Thermal magnetization of the spin-½ transverse-field Ising antiferromagnet on the square–octagon lattice at T = 6

The infinite square–octagon lattice has sites A, B, C and D in each cell (x,y). The bonds are A–B, A–C, A–D(0,−1), B–C(−1,0), B–D, C–D and their translates, where a bare letter means cell 0. Each site has Pauli matrices X, Y, Z, and H is the sum of XᵢXⱼ over bonds and −Zᵢ over sites. Bound ⟨Z₁⟩, where spin 1 is on A, in any equilibrium state at temperature T = 6 that has all of H's symmetries.

Bounds are rounded outwards (lower ones down, upper ones up), unless marked "about". Gaps come from the printed numbers.

In equilibrium no local operator a can lower the free energy, which gives the energy–entropy balance ⟨a†[H,a]⟩/T ≥ ⟨a†a⟩ ln(⟨a†a⟩/⟨aa†⟩). The right side is convex, and so at least its tangent (1 + t)⟨a†a⟩ − c⟨aa†⟩ whenever c ≥ eᵗ.

Number the nearby sites 2 = B, 3 = C, 4 = D(0,−1), 5 = C(−1,0), 6 = D. Then [H, X₁] = −2iY₁ and [H, Z₁] = −2iY₁X₂ − 2iY₁X₃ − 2iY₁X₄, and so on. Symmetry, with complex conjugation, reduces the averages needed below to m₁ = ⟨Z₁⟩, m₂ = ⟨X₁X₂⟩ and m₃ = ⟨X₁X₄⟩. Each inequality is scaled to whole numbers.

For a lower bound:
a = X₂ has ⟨a†a⟩ = 1, ⟨aa†⟩ = 1 and ⟨a†[H,a]⟩ = 2m₁, and with t = 0, c = 1 gives m₁ ≥ 0.
So m₁ ≥ 0.

For an upper bound:
a = X₂ − iY₂ has ⟨a†a⟩ = 2 + 2m₁, ⟨aa†⟩ = 2 − 2m₁ and ⟨a†[H,a]⟩ = 4 + 4m₁ − 4m₂ − 2m₃, and with t = 1/2, c = 5/3 gives 3 − 17m₁ − 2m₂ − m₃ ≥ 0.
As no m exceeds 1 in size, m₁ ≤ 6/17, about 0.353.

Imposing this for every a on k connected sites, at 12 equally spaced t up to ±0.6875, with stationarity and positive density matrices on k + 1 sites, is a semidefinite program. Gaps are relative to the last interval's midpoint, 0.162.
k | shapes of k sites | unknown averages | m₁ ≥ | m₁ ≤ | gap | time
1 | 1 | 7 | 0.084 | 0.275 | 118% | 0.09 s
2 | 2 | 25 | 0.129 | 0.193 | 40% | 0.3 s
3 | 2 | 167 | 0.139 | 0.184 | 28% | 3 s

At k = 3, the range is [−0.838, 0.838] without the balance inequalities, [0.139, 0.338] with only the negative t, [0.118, 0.184] with only the positive t, and [0.138, 0.185] with four t up to ±0.5625. Leaving out stationarity gives [0.135, 0.188]. At other temperatures, with the t spaced to suit, it is [0.040, 0.044] at T = 24, [0.077, 0.089] at T = 12, [0.224, 0.365] at T = 3 and [0.292, 0.608] at T = 3/2.